Frustrating spins 1/2 on a ring of 4 diamonds

All 12 sites have spin s = 1/2. H = Σ J Sᵢ·Sⱼ over 20 bonds:
J = 4 on 1–2, 1–3, 5–7, 6–7, 8–10, 10–11
J = 1 on 1–11, 1–12, 2–4, 3–4, 4–5, 4–6, 7–8, 7–9, 9–10, 10–12
J = x on 2–3, 5–6, 8–9, 11–12
As x rises from 0, bound the first point x* at which the ground state's total spin changes.

Bounds are rounded outwards (lower ones down, upper ones up), and the intercepts and slopes of the states' lines are rounded up. Percentages come from the printed bounds.

Write H = A + xB. For x ≤ 0, Lieb–Mattis applies to the sublattices {1,4,7,10} and {2,3,5,6,8,9,11,12}, of spins 4×1/2 = 2 and 8×1/2 = 4, so S = 2. Let E be the lowest energy with S = 2, and F that of the other 6 sectors. Certified diagonalization (<0.1 s) gives, at x = 0:
S | multiplets | energy ≥ | slope ⟨B⟩ ≤
0 | 132 | −13.220 | 0.509
1 | 297 | −13.585 | 0.532
2 | 275 | −14.014 | 0.921
3 | 154 | −12.058 | 0.920
4 | 54 | −5.594 | 0.966
5 | 11 | 1.309 | 0.961
The one sector left out has energy ≥ 8.499.

Split B into solvable pieces:
  S₂·S₃ ≥ −(1/2)×(1/2 + 1) = −0.75; likewise S₅·S₆
  S₈·S₉ ≥ −(1/2)×(1/2 + 1) = −0.75; likewise S₁₁·S₁₂
So B ≥ −2×0.75 − 2×0.75 = −3. By Weyl, F ≥ −13.585 − 3x while E's state at x = 0 gives E ≤ −14.013 + 0.921x, so x* ≥ 0.428/3.921 ≥ 0.109.

E and F are concave, so they lie above their chords and below their states' lines ⟨A⟩ + x⟨B⟩. The spin holds while one of E's lines is under F's chords, and has changed once one of F's lines is under E's chords. A coarse scan first finds the spin changed at x = 1, so start there.
x = 1: E ≥ −13.107 with line −13.997 + 0.891x, and F ≥ −13.366 (S = 1) with line −13.143 − 0.222x.
  −13.997 + 0.891x minus F's chord is −0.412 at 0 and 0.26 at 1, so x* ≥ 1×0.412/0.672 ≥ 0.61.
  −13.143 − 0.222x minus E's chord is 0.871 at 0 and −0.258 at 1, so x* ≤ 1×0.871/1.129 ≤ 0.78.
x = 0.7: E ≥ −13.376 with line −14.006 + 0.901x, and F ≥ −13.306 (S = 1) with line −13.176 − 0.183x.
  [0, 0.7] is safe: at worst, at 0.7, −13.375 < −13.306.
  −14.006 + 0.901x minus F's chord is −0.0693 at 0.7 and 0.261 at 1, so x* ≥ 0.7 + 0.3×0.0693/0.3303 ≥ 0.7629.
  −13.176 − 0.183x minus E's chord is 0.0719 at 0.7 and −0.252 at 1, so x* ≤ 0.7 + 0.3×0.0719/0.3239 ≤ 0.7666.
x = 0.768: E ≥ −13.3146 with line −14.0047 + 0.8988x, and F ≥ −13.3178 (S = 1) with line −13.1699 − 0.1924x.
  −14.0047 + 0.8988x minus F's chord is −0.06954 at 0.7 and 0.0033784 at 0.768, so x* ≥ 0.7 + 0.068×0.06954/0.0729184 ≥ 0.7648.
  −13.1699 − 0.1924x minus E's chord is 0.07142 at 0.7 and −0.0030632 at 0.768, so x* ≤ 0.7 + 0.068×0.07142/0.0744832 ≤ 0.7653.

So 0.7648 ≤ x* ≤ 0.7653. The width is 0.065% of the lower end, and Weyl's bound reached 14% of that end. To first order in x, S = 1 would cross at (−13.585 + 14.014)/(0.921 − 0.532) ≈ 1.10. Classical spins start to cant near 1.30. Further diagonalization finds a ground state with S = 1 at x = 0.767, 1, 1.5, 2 and 3; S = 0 or 1 (tied to rounding) at x = 5 and 10.